Zero-point isotope shift between ²³Na¹³⁷Ba and ²³Na¹³⁸Ba

The ²Σ⁺ state of ²³Na¹³⁷Ba, not rotating and with electron spin ignored, is modelled in cm⁻¹ on the whole line by

H = −0.7729008 d²/dx² + V, V = 2671y² + 290y³ − 240y⁴ − 260y⁵, y = 1 − e⁻ˣ < 1.

Here x = 0.95(r − 3.961) for a bond length r in Å, and the reduced mass 19.6843 u gives the kinetic coefficient K = 0.7729008. V was fitted to B3LYP/def2-TZVPP energies from 3.49 to 4.77 Å (rms error 0.3 cm⁻¹ about its unrounded minimum) and made to keep a single well outside that range; the rounded numbers define H.

For ²³Na¹³⁸Ba (reduced mass 19.70484 u) V is the same and K = 0.7720951. With E(K) the lowest eigenvalue, bound Δ = E(0.7729008) − E(0.7720951), and the rms spread of r in ²³Na¹³⁷Ba. All claims are about this model, not about experiment.

Bounds, including derived ones and any figure marked "at least", are rounded outwards (lower ones down, upper ones up). Percentages of Δ come from the printed bounds, and ⟨V⟩ is the printed upper bound less the kinetic energy.

Sturm's theorem gives V ≥ 2409.6(y + 0.0018)² − 0.079, a Morse curve, so at each K used below

E(K) ≥ 1.0018√(2409.6K) − K/4 − 0.079.

This is 42.96 for ²³Na¹³⁷Ba and 42.93 for ²³Na¹³⁸Ba. The state exp(−px − be⁻ˣ) has kinetic energy Kp/2. For ²³Na¹³⁷Ba, p = 58.18 and b = 58.6 give 22.48368 and ⟨V⟩ ≈ 22.72398, so E ≤ 45.20766, with energy variance 0.3096. For ²³Na¹³⁸Ba, p = 58.18 and b = 58.6 give 22.46025 and ⟨V⟩ ≈ 22.72397, so E ≤ 45.18422, with energy variance 0.3082. From V ≥ 2420(y + 0.004)² − 0.4, the next levels are at least 128.12 and 128.05. Temple's inequality subtracts 0.3096/82.912 and 0.3082/82.866, leaving the lower bounds 45.20392 and 45.18049.

Subtracting gives −2.3 ≤ Δ ≤ 2.3 with the Morse bound, which does not even fix the sign. But H is linear in K, so E(K) is concave, and the slope Δ/0.0008057 lies between those of chords reaching a distance h further out on either side, to fictitious masses. Errors in E are then multiplied by 0.0008057/h, while curvature costs more as h grows. With h = 0.4, the Morse formula gives E(1.1729008) ≥ 52.88 and E(0.3720951) ≥ 29.82, so

(52.88 − 45.20766)/0.4 ≤ Δ/0.0008057 ≤ (45.18422 − 29.82)/0.4, or 0.015 ≤ Δ ≤ 0.031.

The table repeats this with three grades of bound on E, each also calculated at the fictitious masses. The last multiplies the trial state by a sextic in y (5 ms per mass), which gives [45.20657137, 45.20657140] and [45.18312154, 45.18312157] for the two real ones.

Δ from | Morse | Temple | Temple, 7 functions
subtraction | [−2.3, 2.3] | [0.0197, 0.0272] | [0.02344980, 0.02344986]
h = 0.4 | [0.015, 0.031] | [0.0209, 0.0278] | [0.0209, 0.0278]
h = 0.1 | [0.003, 0.042] | [0.0226, 0.0244] | [0.0227, 0.0243]
h = 0.03 | [−0.04, 0.09] | [0.02311, 0.02379] | [0.02321, 0.02370]
h = 0.008 | [−0.21, 0.25] | [0.02300, 0.02391] | [0.02338, 0.02352]
h = 0.002 | [−0.9, 1.0] | [0.0219, 0.0250] | [0.023428, 0.023472]

With the Morse bound, chords at h = 0.4 narrow the width from 19600% of Δ to 68%. With Temple's, chords at h = 0.03 narrow the width from 32% of Δ to 2.9%. With 7 functions, subtraction (0.00026% of Δ) beats the best chords (0.19%, at h = 0.002). The table's best ends give 0.02344980 ≤ Δ ≤ 0.02344986 cm⁻¹. The harmonic rule √2671·(√0.7729008 − √0.7720951) = 0.0236882 is too high by at least 0.00023; less the Morse term 0.0008057/4 it is 0.0234868, too high by at least 3.6×10⁻⁵.

The slope dE/dK is ⟨−d²/dx²⟩. Chords to K = 0.7729008 ± 0.0008, with 11 functions, put it between 29.0896 and 29.1049, so Heisenberg's inequality gives Var x ≥ 1/(4·29.1049). In the other direction, the sum rule Σₙ(Eₙ − E₀)|x₀ₙ|² = 0.7729008 gives Var x ≤ 0.7729008/(E₁ − E₀). From V ≥ 2430(y + 0.006)² − 1, E₂ ≥ 212, and Lehmann's method with 10 functions proves E₁ − E₀ ≥ 89.3324. Dividing by the scale 0.95 Å⁻¹, the rms spread of r in ²³Na¹³⁷Ba lies in [9.755, 9.792] pm. A grid solution has 9.774 pm, with 0.70% of the sum rule beyond n = 1 (both uncertified). The harmonic value 9.7079 pm is too low by at least 0.047 pm.

Gaps and ratios use the printed bounds unless stated. Intermediate decimals and uncertified values are each rounded from full precision.